Classical Heisenberg spins on the pyrochlore lattice, with J₁, J₂ and J₄

The infinite pyrochlore lattice has sites (0,0,0), (1,1,0), (1,0,1), (0,1,1), repeated with periods (2,2,0), (2,0,2) and (0,2,2), with metric R² = x² + y² + z². Each site has a classical unit vector S in three dimensions, and H = Σ J Sᵢ·Sⱼ, counting each pair once, with couplings labelled by symmetry class.

class | R² | example | pairs per site
1 | 2 | (0,0,0) to (1,1,0) | 3
2 | 6 | (0,0,0) to (2,−1,1) | 6
4 | 10 | (0,0,0) to (−3,1,0) | 6

Bound the ground-state energy per site, E₀, for (J₁, J₂, J₄) = (2, 1, −2), (4, 1, −1), (−8, −5, 1) and (8, −2, 1).

Decimal bounds are rounded outwards (lower ones down, upper ones up). Gaps come from the printed bounds.

The Luttinger–Tisza method relaxes |S| = 1 on every site to ⟨|S|²⟩ = 1 on average. The energy is then a quadratic form in Fourier modes, so E₀ ≥ min λ(k), where λ is the lowest eigenvalue of Λ = ½ Σ J e^(ik·r), summed over the separations r from one sublattice to another. Here k·r = ux + vy + wz, and the sublattices are those of (0,0,0), (0,1,1), (1,0,1) and (1,1,0). The nonzero upper entries are
Λ₁₂ = J₁ cos(v+w) + J₂(cos(2u+v−w) + cos(2u−v+w)) + J₄(cos(3v−w) + cos(v−3w))
Λ₁₃ = J₁ cos(u+w) + J₂(cos(u+2v−w) + cos(u−2v−w)) + J₄(cos(3u−w) + cos(u−3w))
Λ₁₄ = J₁ cos(u+v) + J₂(cos(u−v+2w) + cos(u−v−2w)) + J₄(cos(3u−v) + cos(u−3v))
Λ₂₃ = J₁ cos(u−v) + J₂(cos(u+v+2w) + cos(u+v−2w)) + J₄(cos(3u+v) + cos(u+3v))
Λ₂₄ = J₁ cos(u−w) + J₂(cos(u+2v+w) + cos(u−2v+w)) + J₄(cos(3u+w) + cos(u+3w))
Λ₃₄ = J₁ cos(v−w) + J₂(cos(2u+v+w) + cos(2u−v−w)) + J₄(cos(3v+w) + cos(v+3w))

Symmetric points of the zone, with some exact eigenvalues, are:
k₁ = (0°, 0°, 0°): −J₁ − 2J₂ − 2J₄ (×3), 3J₁ + 6J₂ + 6J₄
k₂ = (90°, 0°, 0°): 2J₂ − J₁ − 2J₄ (×2), J₁ − 2J₂ + 2J₄ (×2)
k₃ = (90°, 45°, 0°): J₁ − 2J₂ (×2), 2J₂ − J₁ (×2)
k₄ = (45°, 45°, 45°): 2J₁ − 4J₄, 0, 2J₄ − J₁ (×2)

For (2, 1, −2), in terms of each class's mean C = ⟨Sᵢ·Sⱼ⟩, the energy per site is E = 6C₁ + 6C₂ − 12C₄ ≥ −24. A squared sum of the spins a, b, c, … of a cluster is never negative, and averaging it over the cluster's symmetry images constrains these means. Brackets give the classes of its pairs. Elaborate squares can do better than simple ones, but are listed only where they match the best bound from λ.
On the equilateral triangle a (2,2,0), b (1,0,1), c (3,1,2) [all pairs in class 2], ⟨|a + b + c|²⟩ = 3 + 6C₂, so L₁ = 1 + 2C₂ ≥ 0.
On the tetrahedron a (0,0,0), b (−3,1,0), c (−3,0,1), d (0,1,1) [ad, bc in class 1; ab, ac, bd, cd in 4], ⟨|a − b − c + d|²⟩ = 4 + 4C₁ − 8C₄, so L₂ = 1 + C₁ − 2C₄ ≥ 0. So E + 9 = 3L₁ + 6L₂ ≥ 0.
In floating point, λ = 0, −4, 0, −6 at the symmetric points. The least found is −9, at k = (60°, 0°, 0°).
Coplanar spins at azimuth k·r + φ on the site at r (one φ for each sublattice), with k = (60°, 0°, 0°), φ = (0°, 0°, 180°, 180°), all at polar angle 90° (as whenever none is given), have C = (0, −1/2, 1/2) and E = −9. So E₀ = −9. Relative to the size of the upper bound, the gaps were 167% (bonds) and 0 (squares). The lower bound used only ⟨|S|²⟩ = 1, so it holds for every mode. The uniform mode has eigenvalue 0, so at magnetization M, E ≥ −9 + 9M², and a field h ≥ 18, which adds −hM, saturates the spins.

For (4, 1, −1), E = 12C₁ + 6C₂ − 6C₄ ≥ −24.
On the tetrahedron a (−1,−1,0), b (0,0,0), c (1,0,1), d (0,1,1) [ab, bc, bd, cd in 1; ac, ad in 2], ⟨|a + b + c + d|²⟩ = 4 + 8C₁ + 4C₂, so L₃ = 1 + 2C₁ + C₂ ≥ 0. So E + 33/4 = (3/4)L₁ + 3L₂ + (9/2)L₃ ≥ 0.
Here λ = −4, 0, −2, −6 at the symmetric points. The least found is −6.5185, at k = (48.2°, 0°, 0°). A grid of N steps along each reciprocal period misses at most B(2π/N)²/8, where B sums bounds on Λ's second derivatives in those phases. With B = 24, the grids N = 8, 64, 8192 (refined only where needed, in interval arithmetic) have the least λ = −6.4853, −6.5180, −6.5185, and so prove E₀ ≥ −8.4, −6.547, −6.5186, in 4 s.
Coplanar spins with k = (48.2°, 0°, 0°), φ = (0°, 0°, 180°, 180°) have C = (−0.11102, −0.48151, 0.38287) and E ≤ −6.5185. So −6.5186 ≤ E₀ ≤ −6.5185. The gaps were 268% (bonds), 27% (squares) and 0.0015% (Luttinger–Tisza, all from the grid and rounding).

For (−8, −5, 1), E = −24C₁ − 30C₂ + 6C₄ ≥ −60.
On (2,1,−1), (3,−1,0), (0,0,0) [ab, ac in 2; bc in 4], ⟨|2a − b − c|²⟩ = 6 − 8C₂ + 2C₄, so L₄ = 3 − 4C₂ + C₄ ≥ 0. So E + 48 = 6L₄ + 24(1 − C₁) + 6(1 − C₂) ≥ 0.
Here λ = −48, −4, −2, −20 at the symmetric points. The least found is −48, at k₁.
Collinear spins with k = (0°, 0°, 0°), φ = (0°, 0°, 0°, 0°) have C = (1, 1, 1) and E = −48. So E₀ = −48. The gaps were 25% (bonds) and 0 (squares).

For (8, −2, 1), E = 24C₁ − 12C₂ + 6C₄ ≥ −42.
On the regular tetrahedron a (0,0,0), b (1,1,0), c (1,0,1), d (0,1,1) [all pairs in class 1], ⟨|a + b + c + d|²⟩ = 4 + 12C₁, so L₅ = 1 + 3C₁ ≥ 0.
On the tetrahedron a (3,−1,0), b (2,2,0), c (1,0,1), d (4,1,1) [ac, ad, bc, bd in 2; ab, cd in 4], ⟨|a + b − c − d|²⟩ = 4 − 8C₂ + 4C₄, so L₆ = 1 − 2C₂ + C₄ ≥ 0. So E + 14 = 8L₅ + 6L₆ ≥ 0.
Here λ = −6, −14, −12, −6 at the symmetric points. The least found is −14, at k₂.
Coplanar spins with k = (90°, 0°, 0°), φ = (0°, 180°, 0°, 180°) have C = (−1/3, 1/3, −1/3) and E = −14. So E₀ = −14. The gaps were 200% (bonds) and 0 (squares).